Weighted cluster bounds for the Kondo–Heisenberg model on the square bilayer at n = 1

Spin-½ electrons move on an infinite two-dimensional lattice with sites A and B in each cell. Each site i also has a localized spin ½, labelled i′. Each cell's bonds, with the far end's cell offset in brackets, are of two types:
  α: A–A(1,0), B–B(1,0), A–A(0,1), B–B(0,1), with t = 1, J′ = 2
  β (between the layers): A–B, with t = 0.5, J′ = 0.5
Each site has five bonds.

  H = Σ_bonds [−t T_ij + J′ S_i′·S_j′] + Σ_sites J_K S_i·S_i′,

with T_ij = Σ_σ (c†_iσ c_jσ + h.c.) and S_i the spin at i. Here J_K = 4. There is n = 1 electron per site, and e is the ground-state energy per site. How well do clusters of 2 to 6 sites bound e from below?

Bounds are rounded outwards (lower ones down, upper ones up), and levels are rounded down unless marked “about”. Gaps and percentages come from the printed numbers.

Single bonds. Sharing each site's terms equally among its bonds writes H as a sum of two-site operators h.
  α, 4 per cell: h = −T_12 + 2 S_1′·S_2′ + 0.8(S_1·S_1′ + S_2·S_2′). With N = 0 to 4 electrons the lowest levels are −1.5, −0.7 − 0.4√21 ≥ −2.5331, −3.5747, −0.7 − 0.4√21 ≥ −2.5331 and −1.5.
  β, 1 per cell: h = −0.5 T_12 + 0.5 S_1′·S_2′ + 0.8(S_1·S_1′ + S_2·S_2′). The levels are −0.375, −0.975, −0.425 − 0.05√601 ≥ −1.6508, −0.975 and −0.375.
The minima add, so e ≥ [4 × (−3.5747) − 1.6508]/2 = −7.9748.

Upper bounds come from trial states. Uncorrelated sites, filled at random so as to minimize just the on-site terms, have energy −3. A Fermi sea among frozen local spins (hardly any net spin) gives e ≤ −3.1313. Separate strips holding 3/5 of the bonds, in matrix-product states of bond dimension 120, give e ≤ −3.4327. A gap is the distance from a lower bound to −3.4327, relative to the energy −3 + 3.4327 = 0.4327 gained over the uncorrelated sites.

Anderson's clusters. Averaging a ground state over the lattice's symmetries keeps its energy and gives equivalent terms equal means. All sites are equivalent. So if a cluster operator h has the same total coefficient, for each type of term, as one cell of H, then 2e = ⟨h⟩, which is at least the lowest level λ of h over all sectors of particle number and Sᶻ. Particle–hole symmetry makes a chemical potential unnecessary. A cluster's means refer to the lowest state of h, or to a mixture if there are several. The table gives the lower bound on e when each total is shared equally, and when the shares are optimized. Sites are named by position, so B10 is site B of cell (1,0).
row | sites | shape | bonds | largest sector | equal weights | optimized | gap | seconds
(a) | A00 B00 A01 | path | 1α 1β | 56 | −8.1227 | −7.2789 | 889% | <0.1
(b) | A00 B00 A01 B01 | 4-ring | 2α 2β | 346 | −7.2510 | −7.2510 | 882% | <0.1
(c) | A00 B00 A01 A10 | star | 2α 1β | 346 | −6.2515 | −5.3212 | 436% | 0.1
(d) | A00 B00 A01 A10 A11 | 4-ring, one dangling site | 4α 1β | 2252 | −5.1748 | −4.8850 | 336% | 0.9
(e) | A00 A01 B01 A02 A11 | star | 3α 1β | 2252 | −5.5696 | −4.6278 | 276% | 0.9
(f) | A01 A10 A11 B11 A12 A21 | star | 4α 1β | 15184 | −5.2117 | −4.2700 | 194% | 37
With equal weights (f) loses to some smaller cluster. Optimized, (d) with 5 sites beats every equal-weight row. At equal size, optimized (c) beats (b) and (e) beats (d) despite having fewer bonds.

Number the sites as listed, from 1. Row (a) has bonds α 13, β 12. Its optimized weights round to
  h = −4 T_13 − 0.5 T_12 + 5.44 S_1·S_1′ + 2.56 S_3·S_3′ + 8 S_1′·S_3′ + 0.5 S_1′·S_2′.
With 0, 1, 2, … electrons the lowest levels are about −6.01, −10.35, −14.558, −14.559, −14.558, −10.35, −6.01. The proved minimum gives e ≥ −14.5587/2 ≥ −7.2794. A separate certificate, not shown, has less rounded coefficients, and its own minimum over all particle numbers gives −7.2789.

Row (c) has bonds α 13 14, β 12. Its optimized weights round to
  h = −4(T_13 + T_14)/2 − 0.5 T_12 + 8 S_1·S_1′ + 8(S_1′·S_3′ + S_1′·S_4′)/2 + 0.5 S_1′·S_2′.
The levels are about −4.05, −8.69, −10.642, −10.642, −10.642, −10.642, −10.642, −8.69, −4.05. The proved minimum gives e ≥ −10.6424/2 = −5.3212.

Row (d) has bonds α 13 14 35 45, β 12. Its optimized weights round to
  h = −2.44(T_13 + T_14)/2 − 1.56(T_35 + T_45)/2 − 0.5 T_12 + 4.06 S_1·S_1′ − 0.07 S_2·S_2′ + 2.6(S_3·S_3′ + S_4·S_4′)/2 + 1.41 S_5·S_5′ + 5.09(S_1′·S_3′ + S_1′·S_4′)/2 + 2.91(S_3′·S_5′ + S_4′·S_5′)/2 + 0.5 S_1′·S_2′.
The levels are about −4.02, −6.57, −8.69, −9.23, −9.751, −9.771, −9.751, −9.23, −8.69, −6.57, −4.02. The proved minimum gives e ≥ −9.7708/2 = −4.8854. A separate certificate with less rounded coefficients gives −4.8850.

Row (e) has bonds α 12 24 25, β 23. In its certificate, h is the sum over rows of the coefficient times the average of the operators.
operators | equal share | mean at equal shares (uncertified) | optimized coefficient, rounded
S_i·S_i′, total 8:
  S_1·S_1′, S_4·S_4′, S_5·S_5′ | 3/5 | −0.46 | 0.19
  S_2·S_2′ | 1/5 | −0.10 | 7.81
  S_3·S_3′ | 1/5 | −0.73 | 0
The terms that leave no choice add −4(T_12 + T_24 + T_25)/3 − 0.5 T_23 + 8(S_1′·S_2′ + S_2′·S_4′ + S_2′·S_5′)/3 + 0.5 S_2′·S_3′.
The levels are about −3.41, −7.88, −9.208, −9.232, −9.255, −9.256, −9.255, −9.232, −9.208, −7.88, −3.41. The proved minimum gives e ≥ −9.2559/2 ≥ −4.6280. A separate certificate with less rounded coefficients gives −4.6278. Equal weights let ⟨S_2·S_2′⟩ exceed ⟨S_3·S_3′⟩ by 0.63, and the optimum brings both to about −0.33.

Reweighting (e) gains 0.9418, or 44% of its gap at equal weights.

The gap 1.1951 of (e) splits among the terms of H by the difference of their uncertified means:
term | coefficient per site | mean in the bound | in the best trial state | part of the gap
T_ij on α bonds | −2 | 0.91316 | 0.28716 | 1.2520
T_ij on β bonds | −0.25 | 0.34303 | 0.17194 | 0.0428
S_i·S_i′ | 4 | −0.32692 | −0.60819 | −1.1251
S_i′·S_j′ on α bonds | 4 | −0.34265 | −0.09293 | 0.9989
S_i′·S_j′ on β bonds | 0.25 | −0.14971 | −0.04371 | 0.0265

Result: −4.2700 ≤ e ≤ −3.4327, a gap of 194%. The lower bound comes from row (f), by a separate certificate that is not shown. The best mean-field energy found, −3.1313, is too high by 0.3014 to 1.1387.